Boundary terms in a cluster bound for the t–J model on the star lattice at n = 1/2

Spin-½ electrons move on an infinite two-dimensional lattice with sites A, B, C, D, E and F in each cell, and the operators c are projected so that no site is doubly occupied. Each cell's bonds, with the far end's cell offset in brackets, are of two types:
  α (in triangles): A–B, A–C, B–C, D–E, D–F, E–F
  β (between triangles): A–D, E–B(1,0), F–C(0,1)
Each site has three bonds.

  H = Σ_bonds [−t T_ij + J(S_i·S_j − (1/4) n_i n_j)],

with T_ij = Σ_σ (c†_iσ c_jσ + h.c.), n_i = n_i↑ + n_i↓ and S_i the spin at i. Here t = 1 and J = 0.5. There are n = 1/2 electrons per site, or 3 per cell, and e is the ground-state energy per site.

Take the cluster A00 B00 C00 D00 E00 F00 C01 B10, with sites numbered 1 to 8 in that order. Sites are named by position, so B10 is site B of cell (1,0). Which equalities between the means of equivalent operators raise its lower bound on e most, once the weights of H's own terms are optimized?

Bounds are rounded outwards (lower ones down, upper ones up). Gaps and percentages come from the printed numbers.

Averaging a ground state over the lattice's symmetries keeps its energy and gives equivalent terms equal means. All sites are equivalent. So if a cluster operator h has the same total coefficient, for each type of term, as one cell of H − μ Σ n_i, then 6e − 3μ = ⟨h⟩, which is at least the lowest level λ of h over all sectors of particle number and Sᶻ. Each bound has its own best μ, and a cluster's means refer to a mixture of the lowest states of h with the right density. The cluster has the bonds α 12 13 23 45 46 56, β 14 58 67. Equal weights give
  h = −(T_12 + T_13 + T_14 + T_23 + T_45 + T_46 + T_56 + T_58 + T_67) + 0.5(S_1·S_2 + S_1·S_3 + S_1·S_4 + S_2·S_3 + S_4·S_5 + S_4·S_6 + S_5·S_6 + S_5·S_8 + S_6·S_7) − 0.125(n_1 n_2 + n_1 n_3 + n_1 n_4 + n_2 n_3 + n_4 n_5 + n_4 n_6 + n_5 n_6 + n_5 n_8 + n_6 n_7) − μ[0.75(n_1 + n_2 + n_3 + n_4 + n_5 + n_6 + n_7 + n_8)],
and e ≥ −1.04390 at μ ≈ −0.41. The largest sector has 560 states. Some of the means that should agree are (uncertified)
  T_12 0.624, T_23 0.715, T_45 0.567, T_56 0.536;
  S_1·S_2 −0.215, S_2·S_3 −0.185, S_4·S_5 −0.086, S_5·S_6 −0.178;
  n_1 n_2 0.296, n_2 n_3 0.246, n_4 n_5 0.189, n_5 n_6 0.241;
  T_14 0.478, T_58 0.696;
  n_1 n_4 0.244, n_5 n_8 0.056;
  n_1 0.623, n_2 0.604, n_4 0.470, n_5 0.534, n_7 0.316.
The optimized weights, at μ = −0.52, round to
  h = −2.13(T_12 + T_13)/2 + 0.11 T_23 − 3.48(T_45 + T_46)/2 − 0.5 T_56 − 2.14 T_14 − 0.86(T_58 + T_67)/2 + 1.77(S_1·S_2 + S_1·S_3)/2 − 0.69 S_2·S_3 + 2.54(S_4·S_5 + S_4·S_6)/2 − 0.62 S_5·S_6 + 0.57 S_1·S_4 + 0.93(S_5·S_8 + S_6·S_7)/2 − 0.3(n_1 n_2 + n_1 n_3)/2 + 0.07 n_2 n_3 − 0.49(n_4 n_5 + n_4 n_6)/2 − 0.03 n_5 n_6 − 0.42 n_1 n_4 + 0.045(n_5 n_8 + n_6 n_7)/2 + 1.05 n_1 + 0.23(n_2 + n_3)/2 + 1.23 n_4 + 0.46(n_5 + n_6)/2 + 0.15(n_7 + n_8)/2.
With 0, 1, 2, … electrons the lowest levels are about 0.00, −2.76, −4.04, −4.298, −4.308, −4.295, −4.03, −3.25, −0.87. The proved minimum gives e ≥ [−4.30768 − 0.52 × 3]/6 ≥ −0.97795. A separate certificate, not shown, has less rounded coefficients, and its own minimum over all particle numbers gives −0.97790.

Upper bounds come from trial states. Uncorrelated sites, filled at random, have energy −3/64. A Fermi sea with one fixed spin direction on each site (a net spin of 0.25 per site) gives e ≤ −0.74121. Separate strips holding 17/18 of the bonds, in matrix-product states of bond dimension 120, give e ≤ −0.89543. A gap is the distance from a lower bound to −0.89543, relative to the energy −3/64 + 0.89543 ≈ 0.84856 gained over the uncorrelated sites.

If operators O₁ and O₂ are equivalent in the lattice, a multiple of O₁ − O₂ may be added to h, and the best one forces ⟨O₁⟩ = ⟨O₂⟩. Below, operators are averaged over the permutations generated by (5 6)(7 8) and (2 3). We write S_ij = ½ c†_i σ c_j + h.c. (σ being the Pauli matrices). For the five types of operator whose means disagree most, among simple ones on up to three orbitals, imposing just the most violated relation gives
  T_78 − T_17, with mean 0.338: e ≥ −0.97658;
  n_5 T_78 − n_4 T_17, with mean 0.193: e ≥ −0.97635;
  n_4 T_78 − n_5 T_17, with mean 0.184: e ≥ −0.97652;
  n_1 T_78 − n_7 T_18, with mean 0.171: e ≥ −0.97658;
  S_1·S_58 − S_7·S_58, with mean 0.078: e ≥ −0.97658.
Each step below makes such trials and keeps the best, reoptimizing all coefficients. An arrow is a translation, and ~ another symmetry.
step | O₁ | O₂ | their sites | ⟨O₁⟩, ⟨O₂⟩ before | both after | lower bound | its rise as a share of the starting gap
1 | n_5 T_78 | n_4 T_17 | E00 C01 B10 ~ D00 A00 C01 | 0.077, −0.116 | −0.075 | −0.97635 | 1.9%
2 | n_1 n_4 n_7 | n_5 n_7 n_8 | A00 D00 C01 ~ E00 C01 B10 | 0.078, 0.056 | 0.072 | −0.97510 | 1.5%
3 | S_5·S_46 | S_1·S_23 | E00 D00 F00 ~ A00 B00 C00 | −0.196, −0.212 | −0.201 | −0.97403 | 1.3%
4 | S_1·S_47 | S_7·S_16 | A00 D00 C01 ~ C01 A00 F00 | 0.008, −0.010 | 0.001 | −0.97311 | 1.1%
5 | S_7·S_18 | S_1·S_78 | C01 A00 B10 ~ A00 C01 B10 | 0.019, −0.007 | 0.006 | −0.97236 | 0.9%
6 | n_5 S_7·S_8 | n_5 S_1·S_8 | E00 C01 B10 ~ E00 A00 B10 | 0.015, 0.005 | 0.006 | −0.97174 | 0.8%
7 | n_5 T_46 | n_1 T_23 | E00 D00 F00 ~ A00 B00 C00 | 0.295, 0.287 | 0.292 | −0.97143 | 0.4%
8 | S_5·S_18 | S_5·S_78 | E00 A00 B10 ~ E00 C01 B10 | −0.055, −0.064 | −0.058 | −0.97124 | 0.2%
9 | n_5 T_68 | n_1 T_24 | E00 F00 B10 ~ A00 B00 D00 | 0.079, 0.069 | 0.073 | −0.97102 | 0.3%
10 | S_5·S_17 | S_4·S_78 | E00 A00 C01 ~ D00 C01 B10 | −0.016, −0.026 | −0.019 | −0.97083 | 0.2%
11 | T_17 | T_78 | A00 C01 ~ C01 B10 | −0.045, −0.057 | −0.046 | −0.97072 | 0.1%
12 | n_7 T_68 | n_1 T_47 | C01 F00 B10 ~ A00 D00 C01 | 0.167, 0.159 | 0.161 | −0.97062 | 0.1%

At step 3 the largest mismatch, 0.025 between T_17 and T_78, would have gained 0.00035, against 0.00107 for the one kept.

Optimizing the weights of H's terms imposes 16 relations and gives −0.97790. Whole families add to that:
family | more relations | lower bound | share of that gap closed
+ S_k·S_ij | 36 | −0.96997 | 10%
+ n_k T_ij | 36 | −0.97281 | 6.2%
+ n_k S_i·S_j | 36 | −0.97300 | 5.9%
+ n_i n_j | 4 | −0.97590 | 2.4%
+ n_k n_i n_j | 12 | −0.97602 | 2.3%
+ T_ij | 4 | −0.97619 | 2.1%
+ S_i·S_j | 4 | −0.97665 | 1.5%
+ the families on up to two orbitals together | 12 | −0.97421 | 4.5%
+ the families on up to three orbitals together | 132 | −0.96869 | 11%
The single families' largest mismatches at the optimized weights are S_1·S_58 0.010 against S_7·S_58 −0.068; n_5 T_78 0.077 against n_4 T_17 −0.116; n_7 S_1·S_8 0.007 against n_1 S_7·S_8 −0.019; n_1 n_7 0.237 against n_7 n_8 0.199; n_1 n_5 n_8 0.077 against n_5 n_7 n_8 0.058; T_78 0.208 against T_17 −0.130; S_1·S_7 0.009 against S_7·S_8 −0.043.
The last row took 28 s from a warm start, and the twelve chosen relations reach 79% of its gain over their starting point.

The gap 0.07326 of the best bound splits among the terms of H by the difference of their uncertified means:
term | coefficient per site | mean in the bound | in the best trial state | part of the gap
T_ij on α bonds | −1 | 0.5959 | 0.6045 | −0.0086
S_i·S_j on α bonds | 0.5 | −0.1067 | −0.1075 | −0.0004
n_i n_j on α bonds | −0.125 | 0.1853 | 0.1817 | 0.0005
T_ij on β bonds | −0.5 | 0.5429 | 0.3859 | 0.0785
S_i·S_j on β bonds | 0.25 | −0.0523 | −0.0332 | 0.0048
n_i n_j on β bonds | −0.0625 | 0.1882 | 0.2115 | −0.0015

Result: −0.96869 ≤ e ≤ −0.89543, a gap of 8.6%. The lower bound comes from adding the families on up to three orbitals together, by a separate certificate that is not shown. The best mean-field energy found, −0.74121, is too high by 0.15422 to 0.22748.